Sharing out the kinetic energy in H₈⁷⁺ as a centred hexagonal pyramid

Nucleus 1 (charge 1) is at (0,0,0); nuclei 2–7 (charge 1) are at height z = 0, 2.5 from the z axis, at azimuths 0°, 60°, …, 300°; nucleus 8 (charge 1) is at (0,0,1.5). They are held fixed. An electron in ℝ³, at distances r₁, …, r₈ from them, has H = −½Δ − 1/r₁ − … − 1/r₈ in atomic units. How well do fragments of fewer than 8 nuclei bound its ground energy E from below?

Bounds are rounded outwards (lower ones down, upper ones up). Gaps, and the percentages of them closed, come from the printed bounds.

The point group C₆v makes the sites within {2–7} equivalent. The distances are
site | to 1 | to 2 | to 3 | to 4 | to 5 | to 6 | to 7 | to 8
1 | 0 | 2.5 | 2.5 | 2.5 | 2.5 | 2.5 | 2.5 | 1.5
2 | 2.5 | 0 | 2.5 | 4.33 | 5 | 4.33 | 2.5 | 2.92
8 | 1.5 | 2.92 | 2.92 | 2.92 | 2.92 | 2.92 | 2.92 | 0

If H is an average of Hamiltonians with charges on fewer sites, E is at least the average of their ground energies, since H's ground state is a trial state for each of these fragments. If each fragment's weight is shared among its images under C₆v, it's enough to match the total charges 1 on {1}, 6 on {2–7} and 1 on {8}. Single atoms do best with charge 8 each and the weights 1/8, 3/4 and 1/8, which gives E ≥ −32. For more sites, a search with linear programs picks weights, and charges in steps of 0.5. Beyond pairs it skips some sets of sites, favouring the most spread out. Pairs are certified in spheroidal coordinates, larger fragments by Birman–Schwinger.

With nearest-neighbour pairs:
−½Δ − 4/r₁ − 4/r₈ (sites 1.5 apart) ≥ −10.86, weight 1/4
−½Δ − 4/r₂ − 4/r₃ (sites 2.5 apart) ≥ −9.61, weight 3/4
The charges add up: (1/4)(4) = 1 on {1}; (3/4)(8) = 6 on {2–7}; (1/4)(4) = 1 on {8}. So E ≥ −(1/4)(10.86) − (3/4)(9.61) ≥ −9.93.

With all pairs:
−½Δ − 4/r₁ − 4/r₂ (sites 2.5 apart) ≥ −9.61, weight 1/4
−½Δ − 4/r₂ − 4/r₅ (sites 5 apart) ≥ −8.81, weight 1/2
−½Δ − 4/r₂ − 4/r₈ (sites 2.92 apart) ≥ −9.38, weight 1/4
The charges add up: (1/4)(4) = 1 on {1}; (1/4)(4) + (1/2)(8) + (1/4)(4) = 6 on {2–7}; (1/4)(4) = 1 on {8}. So E ≥ −(1/4)(9.61) − (1/2)(8.81) − (1/4)(9.38) ≥ −9.16.

With triples:
−½Δ − 3/r₁ − 3/r₂ − 3/r₅ (sites 2.5, 2.5, 5 apart) ≥ −6.95, weight 1/3
−½Δ − 2.5/r₂ − 2.5/r₄ − 2.5/r₆ (sites 4.33, 4.33, 4.33 apart) ≥ −4.34, weight 4/15
−½Δ − 2.5/r₂ − 2.5/r₅ − 2.5/r₈ (sites 5, 2.92, 2.92 apart) ≥ −4.88, weight 2/5
The charges add up: (1/3)(3) = 1 on {1}; (1/3)(6) + (4/15)(7.5) + (2/5)(5) = 6 on {2–7}; (2/5)(2.5) = 1 on {8}. So E ≥ −(1/3)(6.95) − (4/15)(4.34) − (2/5)(4.88) ≥ −5.43.

With quadruples:
−½Δ − 2/r₁ − 2/r₂ − 2/r₄ − 2/r₆ (sites 2.5, 2.5, 2.5, 4.33, 4.33, 4.33 apart) ≥ −4.43, weight 1/2
−½Δ − 2/r₂ − 2/r₄ − 2/r₆ − 2/r₈ (sites 4.33, 4.33, 2.92, 4.33, 2.92, 2.92 apart) ≥ −4.10, weight 1/2
The charges add up: (1/2)(2) = 1 on {1}; (1/2)(6) + (1/2)(6) = 6 on {2–7}; (1/2)(2) = 1 on {8}. So E ≥ −(1/2)(4.43) − (1/2)(4.10) ≥ −4.27.

All 8 nuclei together, with 16 Sturmian shells each, give −3.5812 ≤ E ≤ −3.5778 in 4.0 s. Gaps are measured from −3.5778.
fragments | site sets tried | lower | gap/(−E) | previous gap closed | added time
atoms | 3 | −32 | 794% | – | –
nearest-neighbour pairs | 3 | −9.93 | 178% | 78% | 0.2 s
all pairs | 6 | −9.16 | 156% | 12% | 0.3 s
triples | 8 | −5.43 | 52% | 67% | 18 s
quadruples | 8 | −4.27 | 19% | 63% | 19 s

By weight, the chosen pairs are 3.86 apart, against 3.21 over all 28 pairs. Searching again without one pair and its equivalents takes −9.16 to −9.33 for {1,2}, −9.33 for {2,8} and −9.22 for {2,5}. The pair bound lets each fragment choose its own state, with these uncertified moments:
state | ⟨−½Δ⟩ | ⟨1/r⟩ at 1 | ⟨1/r⟩ at 2–7 | ⟨1/r⟩ at 8
{1,2}, charges 4, 4 | 7.94 | 2.19 | 2.19 | –
{2,5}, charges 4, 4 | 8.00 | – | 2.10 | –
{2,8}, charges 4, 4 | 7.98 | – | 2.17 | 2.17
all 8 | 0.71 | 1.09 | 0.399 | 0.808
On average they pay 7.98 of kinetic energy for 17.1 of attraction, where the real state pays 0.71 for 4.3.

The nuclei repel by at least 9.510, so the −9.93 from nearest-neighbour pairs, unlike the atoms' bound, puts this geometry above −0.5, the energy of hydrogen and 7 distant bare nuclei.